Order of two Bloch levels at k = (1/2, 1/2, 0) in a rhombohedral lattice with space group R3̄m

A particle in the infinite continuum has H = −∇² + V, with

V = 1.5 C₁ − 0.5 C₂
C₁ = cos(2x − y) + cos(x − 2y) + cos(x + y)
C₂ = cos(2x − z) + cos(2y + z) + cos(2x − 2y + z)

The coordinates are the phases bᵢ·r of the conventional cell's reciprocal basis, so ∇² = ∂x² + ∂x∂y + ∂y² + 0.75∂z², with energies in units of ħ²b₁²/2m. Reciprocal vectors G = (h, j, l) have integer entries with j + l − h divisible by 3, and |G|² = h² + hj + j² + 0.75l².

At Bloch vector k = (1/2, 1/2, 0), sector A is odd under (x, y, z) → (−y, −x, z) and (−x, −y, −z). Sector B is even under (−x, −y, −z) and (−y, −x, z). Bound their lowest levels, E_A and E_B, and Δ = E_B − E_A.

Bounds are rounded outwards (lower ones down, upper ones up), and each term in a sum's upper bound is rounded up. Percentages and bounds on Δ come from the printed numbers.

Term by term V ≥ −(1.5×3 + 0.5×3) = −6, and subdividing the cell proves V ≥ v = −3.01.

Sector A has symmetrized waves of kinetic energy 0.75, 2.5, 4, …, of which six are needed.

function | kinetic energy t | mean square
f₁ = sin(x/2 + y/2) | 0.75 | 1/2
f₂ = sin(3x/2 − y/2 − z) − sin(x/2 − 3y/2 − z) | 2.5 | 1
f₃ = sin(5x/2 − y/2) − sin(x/2 − 5y/2) | 5.25 | 1
f₄ = sin(5x/2 − 3y/2 + z) − sin(3x/2 − 5y/2 + z) | 5.5 | 1
f₅ = sin(3x/2 + 3y/2) | 6.75 | 1/2
f₆ = sin(5x/2 + y/2 − z) + sin(x/2 + 5y/2 + z) | 8.5 | 1

C₁f₁ = −(1/2) f₁ + (1/2) f₃ + (1/2) f₅
C₂f₁ = −(1/2) f₂ + (1/2) f₄ + (1/2) f₆
Vf₁ = −0.75 f₁ + 0.25 f₂ + 0.75 f₃ − 0.25 f₄ + 0.75 f₅ − 0.25 f₆

So f₁ has energy θ = 0.75 − 0.75 = 0, and squared couplings (after normalization) w₂ = 0.25²×2 = 0.125, w₃ = 0.75²×2 = 1.125, w₄ = 0.25²×2 = 0.125, w₅ = 0.75² = 0.5625 and w₆ = 0.25²×2 = 0.125. Orthogonal to f₁, H ≥ t + v ≥ 2.5 − 3.01 = −0.51. By the Schur complement, any E below −0.51 with Σ w/(t + v − E) ≤ θ − E is a lower bound. At E = −0.88 the sum is 0.125/0.37 + 1.125/3.12 + 0.125/3.37 + 0.5625/4.62 + 0.125/6.37 ≤ 0.338 + 0.361 + 0.038 + 0.122 + 0.020 = 0.879, and θ − E = 0.88, so E_A ≥ −0.88. Temple's inequality gives nothing from f₁, since −0.51, the bound on the sector's second level, doesn't exceed θ. V averages 0 in f₃, so f₁ + u f₃ has energy (3 u + 10.5 u²)/(1 + 2 u²), and u = −0.14 gives E_A ≤ −0.20.

Sector B starts at t = 0.75, 1, 2.25, …, of which seven are needed.

function | t | mean square
g₁ = cos(x/2 + y/2) | 0.75 | 1/2
g₂ = cos(3x/2 − 3y/2) | 2.25 | 1/2
g₃ = cos(3x/2 − y/2 − z) + cos(x/2 − 3y/2 − z) | 2.5 | 1
g₄ = cos(5x/2 − y/2) + cos(x/2 − 5y/2) | 5.25 | 1
g₅ = cos(5x/2 − 3y/2 + z) + cos(3x/2 − 5y/2 + z) | 5.5 | 1
g₆ = cos(3x/2 + 3y/2) | 6.75 | 1/2
g₇ = cos(5x/2 + y/2 − z) + cos(x/2 + 5y/2 + z) | 8.5 | 1

C₁g₁ = (1/2) g₁ + g₂ + (1/2) g₄ + (1/2) g₆
C₂g₁ = (1/2) g₃ + (1/2) g₅ + (1/2) g₇
Vg₁ = 0.75 g₁ + 1.5 g₂ − 0.25 g₃ + 0.75 g₄ − 0.25 g₅ + 0.75 g₆ − 0.25 g₇

Here θ = 0.75 + 0.75 = 1.5, and w₂ = 1.5² = 2.25, w₃ = 0.25²×2 = 0.125, w₄ = 0.75²×2 = 1.125, w₅ = 0.25²×2 = 0.125, w₆ = 0.75² = 0.5625 and w₇ = 0.25²×2 = 0.125. E must stay below 1 − 3.01 = −2.01. At E = −2.02 the sum is 2.25/1.26 + 0.125/1.51 + 1.125/4.26 + 0.125/4.51 + 0.5625/5.76 + 0.125/7.51 ≤ 1.786 + 0.083 + 0.265 + 0.028 + 0.098 + 0.017 = 2.277, and θ − E = 3.52, so E_B ≥ −2.02. Temple fails, as −2.01 ≤ θ. V averages 0 in g₂, so g₁ + u g₂ has energy (1.5 + 3 u + 2.25 u²)/(1 + u²), and u = −0.78 gives E_B ≤ 0.33.

So far −1.82 ≤ Δ ≤ 1.21, which leaves the order open. Now let P project on a sector's n functions of least kinetic energy, listed above or not. Ritz's upper bound ignores the rest. Schur's lower bound keeps the couplings to them, but lowers V to −3.01 among them. Aronszajn's lowers W = V + 3.01 ≥ 0 to WP(PWP)⁻¹PW, and also bounds the second level, which Temple's inequality needs.

sector | n | Ritz (upper) | Schur | Aronszajn | Temple | (upper − best lower)/splitting | time
A | 1 | 0.00 | −0.88 | −0.75 | no bound | 234% | 5 ms
A | 3 | −0.07 | −0.68 | −0.55 | −1.65 | 150% | 5 ms
A | 7 | −0.29 | −0.43 | −0.41 | −0.69 | 37% | 5 ms
A | 17 | −0.3696 | −0.3786 | −0.3778 | −0.4313 | 2.6% | 6 ms
A | 38 | −0.376337 | −0.376420 | −0.376416 | −0.377456 | 0.025% | 9 ms
A | 84 | −0.3764066 | −0.3764087 | −0.3764087 | −0.3764470 | 0.00065% | 22 ms
B | 1 | 1.50 | −2.02 | −2.02 | no bound | 1097% | 5 ms
B | 3 | 0.30 | −1.37 | −0.88 | no bound | 368% | 5 ms
B | 7 | 0.17 | −0.29 | −0.18 | −8.82 | 109% | 6 ms
B | 17 | 0.004 | −0.086 | −0.074 | −1.573 | 24% | 6 ms
B | 39 | −0.0542 | −0.0557 | −0.0556 | −0.1085 | 0.44% | 10 ms
B | 86 | −0.0554029 | −0.0554116 | −0.0554113 | −0.0559920 | 0.0026% | 20 ms
B | 192 | −0.05541067 | −0.05541069 | −0.05541070 | −0.05541243 | 6.2×10⁻⁶% | 79 ms

Hence 0.32099591 ≤ Δ ≤ 0.32099803, and A is lower. Among all the levels at this k (uncertified), E_A is band 1 and E_B is band 2.

First-order perturbation theory gives Δ = 1.5. Second order gives 0 − 0.125/1.75 − 1.125/4.5 − 0.125/4.75 − 0.5625/6 − 0.125/7.75 ≈ −0.458 for A, which is provably too low, by about 25% of |Δ|. For B it gives 1.5 − 2.25/1.5 − 0.125/1.75 − 1.125/4.5 − 0.125/4.75 − 0.5625/6 − 0.125/7.75 ≈ −0.458, which is provably too low, by about 125% of |Δ|.

Against E_A ≈ −0.3764, at n = 7 the Ritz value, −0.2902, is 0.0862 too high and the Schur bound, −0.4282, is 0.0518 too low. The omitted part of the state has mean kinetic energy 7.6 and mean potential −0.4 (uncertified), where the bound assumes −3.01. Giving every omitted function the least of their kinetic energies, 6.75, makes the Schur bound −0.4571, which multiplies its error by 1.6. Using the floor −6 instead makes the Schur bound −0.6855, which multiplies its error by 6.0.